The total spin of the ground state of a Heisenberg magnet on a tree of seven sites

Site i has spin sᵢ and spin vector Sᵢ (ħ = 1). How large can the total spin of a ground state be, and how much does a larger spin cost?
  (a) H = 4S₁·S₂ + 4S₂·S₃ + 4S₂·S₄ + 4S₄·S₅ + S₄·S₆ + S₆·S₇, with all spins 1/2
  (b) H = S₁·S₂ + S₂·S₃ + S₂·S₄ + S₄·S₅ + S₄·S₆ + S₆·S₇, with spin 1/2 on sites 1, 2, 3, 4, 6 and 7; 5/2 on site 5

Bounds are rounded outwards (lower ones down, upper ones up). Percentages come from the rounded numbers as printed.

(a) First take −2a + 2b + c, where a = (1,2)(4,5)(6,7), b = (2,3)(4,5)(6,7), c = (1,5)(2,4)(6,7) are products of singlets (↑↓ − ↓↑)/√2, with the free spin up. Between two of them, Sᵢ·Sⱼ is −3/4 or 3/4 times the overlap if their bonds link i to j in an odd or even number of steps, and otherwise 0. So
  ⟨a|H|a⟩ = (3/4)(−4 − 4 − 1) = −27/4
  ⟨a|b⟩ = −1/2, ⟨a|H|b⟩ = (−3/8)(−4 − 4 − 4 − 1) = 39/8
  ⟨a|c⟩ = −1/2, ⟨a|H|c⟩ = (−3/8)(−4 − 4 − 4 − 1) = 39/8
  ⟨b|H|b⟩ = (3/4)(−4 − 4 − 1) = −27/4
  ⟨b|c⟩ = 1/4, ⟨b|H|c⟩ = (3/16)(−4 − 4 − 4 − 4 − 1) = −51/16
  ⟨c|H|c⟩ = (3/4)(−4 − 1) = −15/4
and ⟨H⟩ = [4·(−27/4) − 8·(39/8) − 4·(39/8) + 4·(−27/4) + 4·(−51/16) − 15/4]/[4 − 8·(−1/2) − 4·(−1/2) + 4 + 4·(1/4) + 1] = −129/16 = −8.0625.

If the spins of two groups of sites add up to p ≥ q, the scalar product of their spin vectors is at least −q(p + 1). Two groups of sites whose spins add up to p and q have, at total spin S, a scalar product of at least [S(S+1) − p(p+1) − q(q+1)]/2. When a block's field μ equals one of its allowed values of S, S(S+1)/2 − μS is least there. A multiplet of spin 3/2 or more has a member with Σᵢ Sᵢᶻ ≥ 3/2. On it, write H as the sum of the left sides in
  2S₄·S₅ ≥ −2·(1/2)·(3/2) = −3/2
  S₄·S₅ − (S₄ + S₅)ᶻ ≥ (2 − 2·(3/4))/2 − 1 = −3/4
  S₆·S₇ − (S₆ + S₇)ᶻ ≥ −3/4
  (1/3)S₂·(S₁ + S₃) ≥ −(1/3)·(1/2)·2 = −1/3
  (2/3)[S₂·(S₁ + S₃) − (3/2)(S₁ + S₂ + S₃)ᶻ] ≥ (2/3)[(15/4 − 3/4 − 2)/2 − 9/4] = −7/6
  3S₂·(S₁ + S₃ + S₄) ≥ −3·(1/2)·(5/2) = −15/4
  S₄·(S₂ + S₅ + S₆) ≥ −(1/2)·(5/2) = −5/4
  Σᵢ Sᵢᶻ ≥ 3/2
The shared terms add up: 2 + 1 + 1 = 4 for S₄·S₅; −1 + 1 = 0 for S₄ᶻ, S₅ᶻ, S₆ᶻ, S₇ᶻ; 1/3 + 2/3 + 3 = 4 for S₁·S₂, S₂·S₃; −(2/3)·(3/2) + 1 = 0 for S₂ᶻ, S₁ᶻ, S₃ᶻ; 3 + 1 = 4 for S₂·S₄. So its energy is at least −8.

Every ground state therefore has spin 1/2, and reaching spin 3/2 costs at least −8 + 129/16 = 1/16 = 0.0625. Numerically (uncertified) the two energies are −8.211 and −7.184, so that is 6.1% of the true cost.

(b) First take the state with
  S₂ and S₁ + S₃ (spin 1) coupled to spin 1/2 down, with scalar product −1 and ⟨S₁ᶻ⟩ = ⟨S₃ᶻ⟩ = −1/3, ⟨S₂ᶻ⟩ = 1/6
  S₅ and S₄ coupled to spin 2 up, with scalar product −7/4 and ⟨S₄ᶻ⟩ = −1/3, ⟨S₅ᶻ⟩ = 7/3
  the singlet S₆·S₇ = −3/4
The moments follow from a rule: if spins p and q are coupled to total spin S with Sᶻ = S, the first has the mean z component [S(S+1) + p(p+1) − q(q+1)]/(2S + 2). In a group of sites at its largest spin p, Sᵢ acts as sᵢ/p times the group's spin, and an inner bond gives sᵢsⱼ. A bond between separate factors of the state gives ⟨Sᵢᶻ⟩⟨Sⱼᶻ⟩. This gives ⟨H⟩ = −1/2 − 1/2 + (1/6)·(−1/3) − 7/4 − 3/4 = −32/9 ≤ −3.5555.

A multiplet of spin 7/2 or more has a member with Σᵢ Sᵢᶻ ≥ 7/2. On it, write H as the sum of the left sides in
  (1/3)[S₄·S₅ − 3(S₄ + S₅)ᶻ] ≥ (1/3)[(12 − 3/4 − 35/4)/2 − 9] = −31/12
  (1/3)S₄·S₆ ≥ −(1/3)·(1/2)·(3/2) = −1/4
  S₆·S₇ − (S₆ + S₇)ᶻ ≥ −3/4
  (2/3)[S₂·(S₁ + S₃) − (3/2)(S₁ + S₂ + S₃)ᶻ] ≥ −7/6
  (1/3)S₂·(S₁ + S₃ + S₄) ≥ −(1/3)·(1/2)·(5/2) = −5/12
  (2/3)S₄·(S₂ + S₅ + S₆) ≥ −(2/3)·(1/2)·(9/2) = −3/2
  Σᵢ Sᵢᶻ ≥ 7/2
Here 1/3 + 2/3 = 1 for S₄·S₅, S₄·S₆, S₂·S₄; −(1/3)·3 + 1 = 0 for S₄ᶻ, S₅ᶻ; −1 + 1 = 0 for S₆ᶻ, S₇ᶻ; 2/3 + 1/3 = 1 for S₁·S₂, S₂·S₃; −(2/3)·(3/2) + 1 = 0 for S₂ᶻ, S₁ᶻ, S₃ᶻ. So its energy is at least −19/6 ≥ −3.1667.

Every ground state therefore has spin at most 5/2, and reaching spin 7/2 costs at least −19/6 + 32/9 = 7/18 ≥ 0.3888. Numerically the two energies are −3.733 and −2.780, so that is 41% of the true cost.